Choosing moments to bound the energy of a seven-site cluster with seven bonds in the Hubbard model

The seven sites have one orbital each, and the seven bonds are 1–2–3–4, 6–7, 3–5, 3–6 and 3–7. The Hamiltonian is H = −t Σ hᵢⱼ + U Σ nᵢ↑nᵢ↓, where hᵢⱼ = Σσ (c†ᵢσ cⱼσ + h.c.) hops along a bond. Here t = −1 and U = 3, so energies are in units of |t|.

E₀ is the lowest energy of this finite lattice model with six electrons. Which of 12 families of constraints raise a lower bound on it most?

Bounds are rounded outwards (lower ones down, upper ones up), and in the table of candidates, shares between 1.5% and 2% are rounded down. Unless stated otherwise, gaps and percentages come from the printed numbers.

The one-electron levels are −2.154, −1, −0.830, 0, 0.439, 1 and 2.545, so six free electrons close a shell below a gap of 0.830, at a total of −7.97. With the interaction, the best determinant found, which breaks spin symmetry with |n↑ − n↓| up to 0.82, gives E₀ ≤ −4.33247, and a Lanczos vector of spin 0 over 1225 determinants gives E₀ ≤ −4.90698. Their difference, 0.57451, serves as the correlation energy.

A ground state makes the matrix ⟨A†B⟩ positive semidefinite for A, B in any list of operators, and has ⟨A†(Σnᵢ − 6)⟩ = 0, so the least ⟨H⟩ under these conditions is a lower bound. The first list has 1, cᵢσ, nᵢ, nᵢ↑nᵢ↓, cᵢ↑cᵢ↓, the spins Sᵢ and their adjoints. Averaging over spin rotations and the four permutations of the sites that preserve H leaves 92 unknown moments, and the bound is −7.76744. No state has the optimal moments found. They make site 3 empty, single and double with probabilities p₀ = 0.000, p₁ = 1.000 and p₂ = 0.000, for which Cauchy–Schwarz limits √(⟨h₂₃⟩² + ⟨h₃₄⟩² + ⟨h₃₅⟩² + ⟨h₃₆⟩² + ⟨h₃₇⟩²) to √(8p₁)(√p₀ + √p₂) = 0.00, yet they have √(0.704² + 1.212² + 1.212² + 0.533² + 0.533²) = 2.00.

At site 3 the equations of motion are
  [c₃↑, H] = c₂↑ + c₄↑ + c₅↑ + c₆↑ + c₇↑ + 3n₃↓c₃↑,
  [n₃↓c₃↑, H] = 3n₃↓c₃↑ + (n₃↓c₂↑ − S⁻₃c₂↓ + c†₂↓c₃↑c₃↓) + (n₃↓c₄↑ − S⁻₃c₄↓ + c†₄↓c₃↑c₃↓) + (n₃↓c₅↑ − S⁻₃c₅↓ + c†₅↓c₃↑c₃↓) + (n₃↓c₆↑ − S⁻₃c₆↓ + c†₆↓c₃↑c₃↓) + (n₃↓c₇↑ − S⁻₃c₇↓ + c†₇↓c₃↑c₃↓).
They suggest some of these 12 candidates, each taken together with adjoints, spin-rotated images and i ↔ j:
- Hubbard operators: nᵢ↓cᵢ↑ on the 7 sites
- bond hops: c†ᵢσ cⱼσ′ on the 7 bonds
- bond pairs: cᵢσ cⱼσ′ on the 7 bonds
- spin-dressed electrons: Sᶻᵢcⱼ↑ + S⁻ᵢcⱼ↓ on the 7 bonds
- charge-dressed electrons: nᵢcⱼ↑ on the 7 bonds
- pair-dressed holes: c†ⱼ↓cᵢ↑cᵢ↓ on the 7 bonds
- assisted hops: Σσ (nᵢ,−σ − ½)c†ᵢσ cⱼσ on the 7 bonds
- spin-dressed Hubbard operators: Sᶻᵢ(nⱼ↓ − ½)cⱼ↑ + S⁻ᵢ(nⱼ↑ − ½)cⱼ↓ on the 7 bonds
- distant pair dressings: c†ₖ↓cᵢ↑cᵢ↓ on the 10 pairs i, k two bonds apart
- distant hops: c†ᵢσ cₖσ′ on the 10 pairs i, k two bonds apart
- three-site operators: the spin-½ parts of c†cc, one factor per site, on the 11 connected triples
- two-site density matrices: ρ ⪰ 0 on the 7 bonds

Each round tries every candidate left. The table gives the share of the remaining gap that it closes, and the best is kept. A row ends when its family is kept. We stop after six rounds. Figures for sets whose bounds aren't printed use unrounded values.

candidate | round 1 | round 2 | round 3 | round 4 | round 5 | round 6
Hubbard operators | 75%
bond hops | 74% | 36% | 11% | 13% | 23% | 9%
bond pairs | 45% | 9% | 0% | 0% | 5% | 1.7%
spin-dressed electrons | 0% | 75%
charge-dressed electrons | 49% | 48% | 44% | 25% | 61%
pair-dressed holes | 56% | 20% | 39% | 19% | 34% | 68%
assisted hops | 55% | 46% | 11% | 18% | 26% | 3%
spin-dressed Hubbard operators | 0% | 33% | 58%
distant pair dressings | 2% | 4% | 5% | 3% | 16% | 33%
distant hops | 4% | 0% | 4% | 3% | 3% | 1%
three-site operators | 0% | 8% | 42% | 44%
two-site density matrices | 54% | 56% | 17% | 34% | 38% | 15%

round | added | moments | largest block | seconds for the kept set | E₀ ≥ | gap/correlation energy
1 | Hubbard operators | 126 | 10 | 0.05 | −5.62382 | 125%
2 | spin-dressed electrons | 222 | 19 | 0.09 | −5.08916 | 32%
3 | spin-dressed Hubbard operators | 328 | 28 | 0.1 | −4.98398 | 13%
4 | three-site operators | 1086 | 58 | 2.2 | −4.94996 | 7.5%
5 | charge-dressed electrons | 1239 | 67 | 2.2 | −4.92374 | 2.9%
6 | pair-dressed holes | 1414 | 76 | 2.9 | −4.91231 | 0.93%

The spin-dressed electrons work together with the Hubbard operators: they raise the bound by under 0.001 in round 1, but by 0.53466 in round 2. Once the Hubbard operators are in, the gain from bond hops falls from 2.117 to 0.260. Leaving one family out of the final set multiplies its gap by 12 (Hubbard operators), 5.5 (spin-dressed electrons), 1.43 (spin-dressed Hubbard operators), 5.1 (three-site operators), 5.3 (charge-dressed electrons) and 3.1 (pair-dressed holes).

Here are some uncertified moments of the optima found, beside the symmetry-averaged trial state's. Spin correlations are left out where the energy needn't fix them yet.

moment | round 1 | round 2 | round 6 | trial state
⟨n₁⟩ | 0.799 | 0.918 | 0.926 | 0.929
⟨n₂⟩ | 0.794 | 0.930 | 0.948 | 0.952
⟨n₃⟩ | 0.879 | 0.848 | 0.838 | 0.836
⟨n₄⟩ | 0.905 | 0.773 | 0.632 | 0.608
⟨n₆⟩ | 0.859 | 0.880 | 1.012 | 1.033
⟨n₁↑n₁↓⟩ | 0.031 | 0.074 | 0.081 | 0.082
⟨n₂↑n₂↓⟩ | 0.051 | 0.102 | 0.112 | 0.113
⟨n₃↑n₃↓⟩ | 0.126 | 0.123 | 0.124 | 0.124
⟨n₄↑n₄↓⟩ | 0.024 | 0.023 | 0.019 | 0.018
⟨n₆↑n₆↓⟩ | 0.043 | 0.067 | 0.121 | 0.129
⟨h₁₂⟩ | −1.410 | −1.450 | −1.494 | −1.502
⟨h₂₃⟩ | −0.731 | −0.779 | −0.729 | −0.719
⟨h₃₄⟩ | −1.051 | −1.016 | −1.091 | −1.107
⟨h₃₆⟩ | −0.588 | −0.566 | −0.430 | −0.410
⟨h₆₇⟩ | −1.231 | −1.135 | −1.435 | −1.488
⟨S₁·S₂⟩ | – | −0.462 | −0.487 | −0.493
⟨S₂·S₃⟩ | – | −0.110 | −0.080 | −0.077
⟨S₃·S₄⟩ | – | −0.175 | −0.165 | −0.166
⟨S₃·S₆⟩ | – | −0.054 | −0.018 | −0.016

The mean occupations per one-electron orbital, each rounded on its own, are:

level | round 1 | round 2 | round 6 | trial state
−2.154 | 1.906 | 1.888 | 1.857 | 1.855
−1.000 | 1.474 | 1.447 | 1.729 | 1.778
−0.830 | 1.472 | 1.651 | 1.696 | 1.708
0.000 | 0.877 | 0.597 | 0.213 | 0.143
0.439 | 0.224 | 0.222 | 0.277 | 0.285
1.000 | 0.043 | 0.153 | 0.170 | 0.173
2.545 | 0.004 | 0.042 | 0.058 | 0.059

With the multipliers checked in interval arithmetic, the families kept give −4.91231 ≤ E₀ ≤ −4.90698. For other values of U, here is the bracket with the first list and Hubbard operators, and the share of it that one more family closes.

U | −8 | −2 | 1 | 2 | 4 | 8 | 16
E₀ ≤ | −26.243 | −11.477 | −6.648 | −5.638 | −4.433 | −3.634 | −3.118
E₀ ≥ | −26.793 | −11.626 | −6.730 | −6.029 | −5.329 | −4.707 | −4.308
bond hops | 21% | 23% | 51% | 50% | 30% | 24% | 16%
bond pairs | 0% | 0% | 0.1% | 16% | 5% | 1% | 0%
spin-dressed electrons | 28% | 52% | 83% | 84% | 71% | 78% | 80%
charge-dressed electrons | 62% | 66% | 73% | 57% | 45% | 53% | 64%
pair-dressed holes | 46% | 48% | 44% | 35% | 16% | 12% | 7%
assisted hops | 20% | 9% | 17% | 42% | 45% | 54% | 72%
spin-dressed Hubbard operators | 24% | 29% | 34% | 35% | 33% | 44% | 57%
distant pair dressings | 5% | 23% | 10% | 5% | 3% | 3% | 1%
distant hops | 0% | 0% | 0% | 0.2% | 0% | 0% | 0%
three-site operators | 16% | 38% | 31% | 12% | 7% | 7% | 6%
two-site density matrices | 17% | 19% | 32% | 53% | 53% | 60% | 76%